Single positivity conditions for spinless fermions on a graph of six sites and eight bonds

The c are fermion operators, and n = c†c. There are N particles. Enclose the lowest eigenvalue E₀ of
  H = 2n₁n₂ + 2n₂n₃ + 2n₂n₄ + 2n₂n₅ + 2n₂n₆ + 2n₄n₅ + 2n₄n₆ + 2n₅n₆ − (c†₁c₂ + c†₂c₃ + c†₂c₄ + c†₂c₅ + c†₂c₆ − c†₄c₅ − c†₄c₆ − c†₅c₆ + h.c.); N = 4

Bounds are rounded outwards (lower ones down, upper ones up). Percentages come from the rounded numbers as printed.

H is unchanged by complex conjugation and the site permutations (4 5 6), (1 3) and (4 5). Average the ground state over the group that these generate, and write ≃ between operators that then have equal means. Then H ≃ −4c†₁c₂ − 6c†₂c₄ + 6c†₄c₅ + 4n₁n₂ + 6n₂n₄ + 6n₄n₅. The aim is to write this as a constant plus positive multiples of operators P with ⟨P⟩ ≥ 0. Below, |A|² is A†A. The standard conditions D, Q and G are A†A for A made of cc, c†c† and c†c, while T1 and T2 are A†A + AA† for ccc and c†cc.

With inequalities on single sites and bonds, the operators are
  P₁ = Σn − 4 ≃ −4 + 2n₁ + n₂ + 3n₄ (mean 0)
  P₂ = (1 − n₁)(1 − n₂) = 1 − n₁ − n₂ + n₁n₂ (Q)
  P₃ = |n₁(1 − n₂) − 3c†₁c₂|² = n₁ + 9n₂ − 10n₁n₂ − (3c†₁c₂ + h.c.) ≃ n₁ + 9n₂ − 6c†₁c₂ − 10n₁n₂
  P₄ = |n₁(1 − n₂) − 5c†₁c₂|² = n₁ + 25n₂ − 26n₁n₂ − (5c†₁c₂ + h.c.) ≃ n₁ + 25n₂ − 10c†₁c₂ − 26n₁n₂
  P₅ = n₂n₄ (D)
  P₆ = (1 − n₂)(1 − n₄) = 1 − n₂ − n₄ + n₂n₄ (Q)
  P₇ = |n₂(1 − n₄) − c†₂c₄|² = n₂ + n₄ − 2n₂n₄ − (c†₂c₄ + h.c.) ≃ n₂ + n₄ − 2c†₂c₄ − 2n₂n₄
  P₈ = (1 − n₄)(1 − n₅) = 1 − n₄ − n₅ + n₄n₅ ≃ 1 − 2n₄ + n₄n₅ (Q)
  P₉ = |n₄(1 − n₅) + c†₄c₅|² = n₄ + n₅ − 2n₄n₅ + (c†₄c₅ + h.c.) ≃ 2n₄ + 2c†₄c₅ − 2n₄n₅
Then 14H ≃ 95P₁ + 196P₂ + P₃ + 5P₄ + 93P₅ + 75P₆ + 42P₇ + 168P₈ + 42P₉ − 59, so E₀ ≥ −59/14 ≥ −4.2143.

Allowing triangles and tetrahedra too, the new operators are
  P₁₀ = n₁n₂ (D)
  P₁₁ = |2c₂ − c₄ − c₅ − c₆|² = 4n₂ + n₄ + n₅ + n₆ − (2c†₂c₄ + 2c†₂c₅ + 2c†₂c₆ − c†₄c₅ − c†₄c₆ − c†₅c₆ + h.c.) ≃ 4n₂ + 3n₄ − 12c†₂c₄ + 6c†₄c₅
  P₁₂ = (n₂ + n₄ + n₅ + n₆ − 2)(n₂ + n₄ + n₅ + n₆ − 3) = 6 − 4n₂ − 4n₄ − 4n₅ − 4n₆ + 2n₂n₄ + 2n₂n₅ + 2n₂n₆ + 2n₄n₅ + 2n₄n₆ + 2n₅n₆ ≃ 6 − 4n₂ − 12n₄ + 6n₂n₄ + 6n₄n₅ (consecutive integers)
Then 64H ≃ 288P₁ + 614P₂ + 31P₃ + 7P₄ + 192P₈ + 96P₉ + 134P₁₀ + 32P₁₁ + 64P₁₂ − 38, so E₀ ≥ −19/32 ≥ −0.5938.

For an upper bound, take the state (unnormalized; a ket lists its sites' occupations, and its own creation operators stand in the order of those sites):
  |110110⟩ − |110101⟩ + |110011⟩ + 6|101110⟩ − 6|101101⟩ + 6|101011⟩ + |011110⟩ − |011101⟩ + |011011⟩ on sites 1, 2, 3, 4, 5 and 6, with ⟨c†₁c₂⟩ = ⟨c†₂c₃⟩ = 3/19, ⟨c†₂c₄⟩ = ⟨c†₂c₅⟩ = ⟨c†₂c₆⟩ = 0, ⟨c†₄c₅⟩ = ⟨c†₄c₆⟩ = ⟨c†₅c₆⟩ = −1/3, ⟨n₁n₂⟩ = ⟨n₂n₃⟩ = 1/38, ⟨n₂n₄⟩ = ⟨n₂n₅⟩ = ⟨n₂n₆⟩ = 2/57, ⟨n₄n₅⟩ = ⟨n₄n₆⟩ = ⟨n₅n₆⟩ = 1/3
This gives −4·(3/19) + 6·(−1/3) = −50/19 from the hopping and 4·(1/38) + 6·(2/57) + 6·(1/3) = 44/19 from the interaction. So ⟨H⟩ = −6/19 ≤ −0.3157.

Hence −0.5938 ≤ E₀ ≤ −0.3157, a gap of 11% of the energy that the trial state gains by hopping (2.632). Numerically (uncertified) E₀ ≈ −0.3408, so the lower bound has 91% of the slack.